Temple and Schur bounds for Ni₄ as a cubane

All 4 sites are Ni²⁺ (s = 1). H = Σ J Sᵢ·Sⱼ over 6 bonds (model values, cm⁻¹):
J = 12 on 2–4
J = 10 on 1–4, 3–4
J = 4 on 1–2, 1–3
J = 3 on 2–3
Bound E(S), the lowest energy of total spin S, and find the ground state's spin.

Bounds are rounded outwards (lower ones down, upper ones up), and the squared elements w and the terms of Schur's sum are rounded up. Errors and differences come from the printed numbers.

With S(…) summing spins, H is H₀ = 3 S₂·S₃ + 4 S₁·S(2,3) + 10 S(1,2,3)·S₄ plus V = 2 S₂·S₄. If S(2,3) and S(1,2,3) have spins a and b, H₀ has Kambe's levels ε = −0.5 a(a+1) − 3 b(b+1) + 5 S(S+1) − 20. Also 2 S₂·S₄ ≥ −2×1×(1 + 1) = −4.

By Weyl, a sector's nth level is at least its nth ε − 4; ρ is this bound for n = 2. Its first Kambe state has ⟨H⟩ = η ≥ E, where each bond of V adds J × projection factors × the dot product of the groups it joins. V's squared elements w to other states follow from 6j symbols, and only nonzero ones are listed. Temple gives E ≥ η − Σw/(ρ − η) if η < ρ. The Schur complement gives E ≥ L if L < ρ and Σ w/(ε − 4 − L) ≤ η − L.

S = 1, 6 multiplets: (a, b) = (2, 2) at ε = −31, (1, 2) at −29, (2, 1) at −19, (1, 1) at −17, …
  η = −31 + 2×(5/12)×(−3) = −33.5, and ρ = −33.
  To (1, 2) at −29: w = 2²×3/16 = 0.75
  To (2, 1) at −19: w = 2²×3/16 = 0.75
  To (1, 1) at −17: w = 2²×5/16 = 1.25
  Temple: E ≥ −33.5 − 2.75/0.5 ≥ −39.000, worse than Weyl's −35.
  Schur: L = −34.258 works, as 0.75/1.258 + 0.75/11.258 + 1.25/13.258 ≤ 0.5962 + 0.0667 + 0.0943 = 0.7572 ≤ 0.758.

S = 0, 3 multiplets: (a, b) = (2, 1) at ε = −29, (1, 1) at −27, (0, 1) at −26.
  η = −29 + 2×(3/4)×(−2) = −32, and ρ = −31.
  To (1, 1) at −27: w = 2²×5/12 < 1.667
  Temple: E ≥ −32 − 1.667/1 ≥ −33.667, worse than Weyl's −33.
  Schur: L = −32.885 works, as 1.667/1.885 ≤ 0.8844 ≤ 0.885.

S = 2, 6 multiplets: (a, b) = (2, 3) at ε = −29, (2, 2) at −11, (1, 2) at −9, (2, 1) at 1, …
  η = −29 + 2×(1/3)×(−4) = −95/3, between −31.66667 and −31.66666, and ρ = −15.
  To (2, 2) at −11: w = 2²×7/45 < 0.62223
  To (1, 2) at −9: w = 2²×7/15 < 1.8667
  Temple: E ≥ −31.66667 − 2.48893/16.66666 ≥ −31.817.
  Schur: L = −31.803 works, as 0.62223/16.803 + 1.8667/18.803 ≤ 0.03704 + 0.09928 = 0.13632 ≤ 0.13633.

Diagonalization certifies −33.84943 ≤ E(1) ≤ −33.84942. Errors from that upper end, relative to η − E ≈ −33.5 + 33.84942 = 0.34942, with Schur and Ritz keeping the lowest Kambe states exactly:
  Weyl: ≥ −35 (329%)
  Temple: ≥ −39.000 (1474%)
  1 state: ≥ −34.258 (117%), ≤ −33.5 (100%)
  2 states: ≥ −33.879 (8.5%), ≤ −33.732 (34%)
  3 states: ≥ −33.861 (3.3%), ≤ −33.790 (17%)
  5 states: ≥ −33.84978 (0.10%), ≤ −33.8478 (0.46%)
Second-order perturbation theory, −33.5 − 0.75/2 − 0.75/12 − 1.25/14 ≈ −34.027, is too low by 51% of η − E.

For other spins Weyl gives E(3) ≥ −3 from (2, 3), E(4) ≥ 37 from (2, 3). So S = 1 is lowest, by between −32.885 + 33.84942 = 0.96442 and −32 + 33.84943 = 1.84943 cm⁻¹.